Bose–Bose mixture on the breathing kagome lattice at filling 1/4 + 1/4

Each site of the infinite breathing kagome lattice (up and down triangles share corners) holds any number of bosons a and b, with n = n_a + n_b. A site has 2 up bonds and 2 down bonds.
H = −Σ_up K_ij − ¼ Σ_down K_ij + Σ u_i, with K_ij = a_i†a_j + ½b_i†b_j + h.c. and u = 3n_a(n_a − 1) + 3n_b(n_b − 1) + 9n_a n_b.
Bound e, the lowest energy per site at mean density ⟨n_a⟩ = 1/4 and ⟨n_b⟩ = 1/4.

Bounds and percentage ranges are rounded outwards (lower ends down, upper ends up). Gaps and other percentages come from the printed numbers.

Anderson's bound writes H as a sum of overlapping cluster Hamiltonians h, each at least its lowest level. A chemical potential handles the density: replacing u by v = u + 0.91n_a − 0.34n_b shifts e by 0.1425. Each h conserves N = Σ n, so small N can be diagonalized (levels at or near the minimum are rounded down, to certified floors). For the tail of large N, h is bounded by a sum of one-site floors, since K_ij ≤ κ_i + κ_j with κ = n_a + ½n_b, and minimizing over the composition gives u ≥ 3n² − 3n. Of the coefficients of n_a and n_b, the lower is used for n.
An up bond has h = −K₁₂ + 0.4(v₁ + v₂). On |a, b⟩, |ab, 0⟩ (symmetrized) it is [0.228, −3/2; −3/2, 3.828]. For N = 0…2 the lowest levels, with their (N_a, N_b), are 0, −0.6361 (1, 0), −0.634 (0, 2). For whole n the floor is 1.2n² − 1.836n ≥ 2n − 2.872 on each end, so h ≥ 2N − 5.744, which is at least 0.256 from N = 3 on.
A down bond has 1/4 times the h of an up bond.
So e ≥ −0.1425 − 0.6361 − 0.1591 ≥ −0.938.

For the star of bonds around a site, let h be 0.54u + 0.71n_a + 0.07n_b at the centre, plus the mean of 0.37u + 0.52n_a + 0.11n_b − K over its 2 up neighbours, plus the mean of 0.09u + 0.07n_a + 0.04n_b − 0.25K over its 2 down neighbours. For N = 0…5 the lowest levels, with their (N_a, N_b), are 0, −0.303 (0, 1), −0.3624 (0, 2), −0.3616 (0, 3), −0.322 (0, 4), −0.142 (0, 5), and none is below 0.131 from there to N = 8. For whole n the floor is 1.62n² − 2.175n ≥ 0.6n − 1.155 on the centre, 0.555n² − 0.795n ≥ 0.6n − 0.84 on each of 2 tips and 0.135n² − 0.225n ≥ 0.6n − 1.26 on each of 2 tips, so h ≥ 0.6N − 5.355, which is at least 0.045 from N = 9 on. The stars add up to H with u replaced by u + 1.3n_a + 0.22n_b, so e ≥ −0.38 − 0.3624 ≥ −0.743.

Trial states bound e from above. The best Gutzwiller product of one-site states that was found without phase separation has probabilities P(0), P(1), … ≈ 0.516, 0.468, 0.016, <0.001, … with |⟨a⟩| = 0.44 and |⟨b⟩| = 0.42. From its unrounded amplitudes, on-site energy 0.1124 and hopping −0.7095 give e ≤ −0.597. Products of clusters of 2 sites, holding 1/3 of the up bonds and 1/6 of the down bonds, give −0.611. Those of 3 sites, holding all the up bonds, give −0.668. Separating the species, each at density 1/2, in a cluster product, gives 1/2 × (−0.943) + 1/2 × (−0.429), or e ≤ −0.686.

In the table, a cluster's bonds first have equal weights within a class, each with its share of its ends. Then each u, n_a, n_b and bond gets its own weight. The chemical potential is optimized for every entry. Sectors up to the listed N are certified one by one, on symmetric states, which hold the lowest level by Perron–Frobenius. A star's rim is the bonds among its tips. Gaps from the reweighted bounds to −0.686 are relative to T = 0.780, the size of the hopping energy in the phase-separated state.
clusters | sites | N ≤ | states in the largest sector | e ≥ (equal) | e ≥ (reweighted) | gap | seconds
bonds | 2, 2 | 18 | 50 | −0.938 | −0.938 | 32% | 1
pairs of adjacent bonds of one class | 3, 3 | 5 | 32 | −0.791 | −0.786 | 13% | 0.3
triangles | 3, 3 | 5 | 12 | −0.782 | −0.782 | 12% | 0.2
stars | 5 | 8 | 1476 | −0.747 | −0.742 | 7.2% | 2
stars with their rims | 5 | 8 | 1476 | −0.753 | −0.739 | 6.8% | 1

Once averaged over the lattice's symmetries, a state has the same ⟨n⟩, ⟨u⟩ and ⟨K⟩ throughout each class, and reweighting exploits that. The optimum of the equally weighted stars with their rims has these uncertified averages:
part | averages | its best share of the class's u or K
α: 1 site of degree 4 | ⟨n⟩ = 0.50, ⟨u⟩ = 0.081 | 0.45
β: 2 sites of degree 2 | ⟨n⟩ = 0.51, ⟨u⟩ = 0.078 | 0.46
γ: 2 sites of degree 2 | ⟨n⟩ = 0.44, ⟨u⟩ = 0.035 | 0.09
2 up bonds α–β | ⟨K⟩ = 0.68 | 0.81
2 down bonds α–γ | ⟨K⟩ = 0.53 | 1.00
1 up bond β–β | ⟨K⟩ = 0.70 | 0.19
1 down bond γ–γ | ⟨K⟩ = 0.61 | <0.01
After reweighting, ⟨u⟩ = 0.078 on sites, ⟨K⟩ = 0.67 on up bonds and ⟨K⟩ = 0.59 to 0.67 on down bonds. Leaving the weights of n, of u or of the bonds unoptimized gives −0.747, −0.742 or −0.750. With all weights free, also making equivalent sites agree on every P(n) up to n = 4 adds nothing visible. At the reweighted optimum (−0.739) the 5-site cluster has N = 2 and 3 with weights 0.50 and 0.50. Thus −0.739 ≤ e ≤ −0.686, and the Gutzwiller bound is too high by 11% to 19% of T.

With the hopping scaled by s, using reweighted stars with their rims:
s | e ≥ | Gutzwiller e ≤
1/4 | −0.165 | −0.125
1/2 | −0.346 | −0.267
3/4 | −0.539 | −0.425
5/4 | −0.947 | −0.779
3/2 | −1.159 | −0.970
2 | −1.593 | −1.371
As e is concave in s, the true hopping energy at s = 1 is at least (−1.593 + 0.686)/1 = −0.907 and at most (−0.686 + 0.165)/0.75 < −0.694.